Local energies for the five-state quantum Potts model on a star with three arms

The bonds ⟨ij⟩ are 1–2, 1–3, 1–4. Each site has one of five colours. A bond with equal colours has energy J, and each change of one site's colour has amplitude −h. Enclose the lowest eigenvalue E₀ for
  J = 3; h = 1

Bounds are rounded outwards (lower ones down, upper ones up). Percentages come from the rounded numbers as printed.

No off-diagonal element is positive, so by Perron–Frobenius some ground state is nonnegative and has every symmetry. Up to the site permutations (2 3 4) and (2 3), and renaming the colours, the amplitudes (with their weights) are ψ₁ on AAAA (5), ψ₂ on AAAB (60), ψ₃ on AABB (60), ψ₄ on AABC (180), ψ₅ on ABBB (20), ψ₆ on ABBC (180), ψ₇ on ABCD (120). The weight w counts the configurations that share an amplitude. H is symmetric for the squared norm Σ wψ², and ⟨H⟩ = Σ wψ(Hψ)/Σ wψ². On the amplitudes, H acts as
  (Hψ)₁ = 9ψ₁ − 12ψ₂ − 4ψ₅
  (Hψ)₂ = −ψ₁ + 3ψ₂ − 3ψ₃ − 6ψ₄ − 3ψ₆
  (Hψ)₃ = −3ψ₂ + 3ψ₃ − 6ψ₄ − ψ₅ − 6ψ₆
  (Hψ)₄ = −2ψ₂ − 2ψ₃ − 3ψ₄ − 2ψ₆ − 4ψ₇
  (Hψ)₅ = −ψ₁ − 3ψ₃ − 3ψ₅ − 9ψ₆
  (Hψ)₆ = −ψ₂ − 2ψ₃ − 2ψ₄ − ψ₅ − 6ψ₆ − 4ψ₇
  (Hψ)₇ = −6ψ₄ − 6ψ₆ − 4ψ₇
The row sums are −7, −10, −13, −13, −16, −16, −16, so E₀ ≥ −16 (Gershgorin).

For any positive ψ, the lowest level is a weighted average of the entry-by-entry ratios Hψ/ψ, as the overlap of ψ with that nonnegative ground state shows. So the least ratio is a lower bound (Barta), while ⟨H⟩ is an upper bound. ψ = (3, 3, 4, 4, 5, 5, 5) gives Hψ = (−29, −45, −56, −56, −75, −74, −74), with ratios of about −9.67, −15, −14, −14, −15, −14.8, −14.8. The least gives E₀ ≥ −15, and ⟨H⟩ = (−435 − 8100 − 13440 − 40320 − 7500 − 66600 − 44400)/(45 + 540 + 960 + 2880 + 500 + 4500 + 3000) ≤ −14.5509.

ψ = (9, 10, 13, 13, 18, 17, 17) gives Hψ = (−111, −147, −189, −187, −255, −250, −248), with ratios of about −12.33, −14.7, −14.54, −14.38, −14.17, −14.71, −14.59. The least gives E₀ ≥ −250/17 ≥ −14.7059, and ⟨H⟩ = (−4995 − 88200 − 147420 − 437580 − 91800 − 765000 − 505920)/(405 + 6000 + 10140 + 30420 + 6480 + 52020 + 34680) ≤ −14.5628.

ψ = (41, 50, 65, 64, 88, 86, 85) gives Hψ = (−583, −728, −943, −934, −1274, −1252, −1240), with ratios of about −14.22, −14.56, −14.51, −14.59, −14.48, −14.56, −14.59. The least gives E₀ ≥ −467/32 ≥ −14.5938, and ⟨H⟩ = (−119515 − 2184000 − 3677700 − 10759680 − 2242240 − 19380960 − 12648000)/(8405 + 150000 + 253500 + 737280 + 154880 + 1331280 + 867000) ≤ −14.5651.

Hence −14.5938 ≤ E₀ ≤ −14.5651, a gap of 0.20% of the trial energy's depth below the best unsymmetrized configuration (at 0). Numerically (uncertified) E₀ ≈ −14.5652, so the lower bound has over 99% of the slack.